Temple's inequality for atoms coupled to cavities on two triangles that share a side

The bonds ⟨ij⟩ are 1–2, 1–3, 2–3, 2–4, 3–4. N bosonic excitations hop by −Σ t(bᵢ†bⱼ + bⱼ†bᵢ). On sites 1 and 4 a two-level atom holds at most one, at energy δ, and elsewhere a cavity holds any number, at energy 0. Enclose the lowest eigenvalue E₀ for
  (a) N = 2; t = 1; δ = −6
  (b) N = 2; t = 2; δ = −3
  (c) N = 2; t = 2 on 2–3 and 1 elsewhere; δ = −8

Bounds on energies and overlaps are rounded outwards (lower ones down, upper ones up). Percentages come from the rounded numbers as printed.

(a) Use the symmetric wavefunction ψ of the N positions, labelled by the sites' occupations. A hop from a site with n bosons then carries a factor n. No off-diagonal element is positive, so by Perron–Frobenius some ground state is nonnegative and has every symmetry. Up to the site permutations (1 4) and (2 3), the amplitudes (with their weights) are ψ₁ on 1100 (8), ψ₂ on 1001 (2), ψ₃ on 0200 (2), ψ₄ on 0110 (2). The weight w counts the configurations that share an amplitude, times N!/Π nᵢ!. H is symmetric for the squared norm Σ wψ², and ⟨H⟩ = Σ wψ(Hψ)/Σ wψ². On the amplitudes, H acts as
  (Hψ)₁ = −7ψ₁ − ψ₂ − ψ₃ − ψ₄
  (Hψ)₂ = −4ψ₁ − 12ψ₂
  (Hψ)₃ = −4ψ₁ − 2ψ₄
  (Hψ)₄ = −4ψ₁ − 2ψ₃

Delete row and column 2. What is left maps (3, 2, 2) to (−25, −16, −16), so none of its levels is below the smallest entry-by-entry ratio of the second vector to the first (Barta). By interlacing, the second level of these equations is at least β = −25/3. Then ⟨(H − E₀)(H − β)⟩ ≥ 0 gives E₀ ≥ ⟨H⟩ − σ²/(β − ⟨H⟩), for a state of variance σ² with ⟨H⟩ < β (Temple), while E₀ ≤ ⟨H⟩.

ψ = (1, 4, 0, 0) has Hψ = (−11, −52, −4, −4), and
  ⟨ψ|ψ⟩ = 8 + 32 = 40
  ⟨ψ|Hψ⟩ = −88 − 416 = −504
  ⟨Hψ|Hψ⟩ = 968 + 5408 + 32 + 32 = 6440
So ⟨H⟩ = −504/40 = −63/5 = −12.6 and σ² = 6440/40 − (504/40)² = 2.24. In terms of the three sums, Temple's bound is (β⟨ψ|Hψ⟩ − ⟨Hψ|Hψ⟩)/(β⟨ψ|ψ⟩ − ⟨ψ|Hψ⟩), so E₀ ≥ [−(25/3)·(−504) − 6440]/[−(25/3)·40 + 504] = −105/8 = −13.125.

ψ = (3, 15, 1, 1) has Hψ = (−38, −192, −14, −14), and
  ⟨ψ|ψ⟩ = 72 + 450 + 2 + 2 = 526
  ⟨ψ|Hψ⟩ = −912 − 5760 − 28 − 28 = −6728
  ⟨Hψ|Hψ⟩ = 11552 + 73728 + 392 + 392 = 86064
So ⟨H⟩ = −6728/526 = −3364/263 ≤ −12.7908 and σ² = 86064/526 − (6728/526)² ≈ 0.0133. Then E₀ ≥ [−(25/3)·(−6728) − 86064]/[−(25/3)·526 + 6728] ≥ −12.7939. This state's squared overlap with the ground state is at least (β − ⟨H⟩)/(β − E₀) (Eckart), and so by the lower bound at least 0.999.

Hence −12.7939 ≤ E₀ ≤ −12.7908, a gap of 0.39% of the trial energy's depth below the best unsymmetrized configuration (at −12). Numerically (uncertified) E₀ ≈ −12.79197, so the lower bound has 62% of the slack.

(b) Now
  (Hψ)₁ = −5ψ₁ − 2ψ₂ − 2ψ₃ − 2ψ₄
  (Hψ)₂ = −8ψ₁ − 6ψ₂
  (Hψ)₃ = −8ψ₁ − 4ψ₄
  (Hψ)₄ = −8ψ₁ − 4ψ₃

Delete row and column 1. What is left maps (1, 1, 1) to (−6, −4, −4), so β = −6.

ψ = (3, 4, 3, 3) has Hψ = (−35, −48, −36, −36), and
  ⟨ψ|ψ⟩ = 72 + 32 + 18 + 18 = 140
  ⟨ψ|Hψ⟩ = −840 − 384 − 216 − 216 = −1656
  ⟨Hψ|Hψ⟩ = 9800 + 4608 + 2592 + 2592 = 19592
So ⟨H⟩ = −1656/140 = −414/35 ≤ −11.8285 and σ² = 19592/140 − (1656/140)² ≈ 0.0278. Then E₀ ≥ [−6·(−1656) − 19592]/[−6·140 + 1656] = −71/6 ≥ −11.8334.

ψ = (8, 11, 8, 8) has Hψ = (−94, −130, −96, −96), and
  ⟨ψ|ψ⟩ = 512 + 242 + 128 + 128 = 1010
  ⟨ψ|Hψ⟩ = −6016 − 2860 − 1536 − 1536 = −11948
  ⟨Hψ|Hψ⟩ = 70688 + 33800 + 18432 + 18432 = 141352
So ⟨H⟩ = −11948/1010 = −5974/505 ≤ −11.8297 and σ² = 141352/1010 − (11948/1010)² ≈ 0.0106. Then E₀ ≥ [−6·(−11948) − 141352]/[−6·1010 + 11948] = −2177/184 ≥ −11.8316. This state's squared overlap with the ground state is at least 0.999.

Hence −11.8316 ≤ E₀ ≤ −11.8297, a gap of 0.033% of the trial energy's depth below the best unsymmetrized configuration (at −6). Numerically E₀ ≈ −11.83064, so the lower bound has 51% of the slack.

(c) Now
  (Hψ)₁ = −10ψ₁ − ψ₂ − ψ₃ − ψ₄
  (Hψ)₂ = −4ψ₁ − 16ψ₂
  (Hψ)₃ = −4ψ₁ − 4ψ₄
  (Hψ)₄ = −4ψ₁ − 4ψ₃

Delete row and column 2. What is left maps (5, 3, 3) to (−56, −32, −32), so β = −56/5.

ψ = (1, 4, 0, 0) has Hψ = (−14, −68, −4, −4), and
  ⟨ψ|ψ⟩ = 8 + 32 = 40
  ⟨ψ|Hψ⟩ = −112 − 544 = −656
  ⟨Hψ|Hψ⟩ = 1568 + 9248 + 32 + 32 = 10880
So ⟨H⟩ = −656/40 = −82/5 = −16.4 and σ² = 10880/40 − (656/40)² = 3.04. Then E₀ ≥ [−(56/5)·(−656) − 10880]/[−(56/5)·40 + 656] = −1104/65 ≥ −16.9847.

ψ = (3, 16, 1, 1) has Hψ = (−48, −268, −16, −16), and
  ⟨ψ|ψ⟩ = 72 + 512 + 2 + 2 = 588
  ⟨ψ|Hψ⟩ = −1152 − 8576 − 32 − 32 = −9792
  ⟨Hψ|Hψ⟩ = 18432 + 143648 + 512 + 512 = 163104
So ⟨H⟩ = −9792/588 = −816/49 ≤ −16.6530 and σ² = 163104/588 − (9792/588)² ≈ 0.0633. Then E₀ ≥ [−(56/5)·(−9792) − 163104]/[−(56/5)·588 + 9792] = −2783/167 ≥ −16.6647. This state's squared overlap with the ground state is at least 0.997.

Hence −16.6647 ≤ E₀ ≤ −16.6530, a gap of 1.8% of the trial energy's depth below the best unsymmetrized configuration (at −16). Numerically E₀ ≈ −16.6632, so the upper bound has 87% of the slack.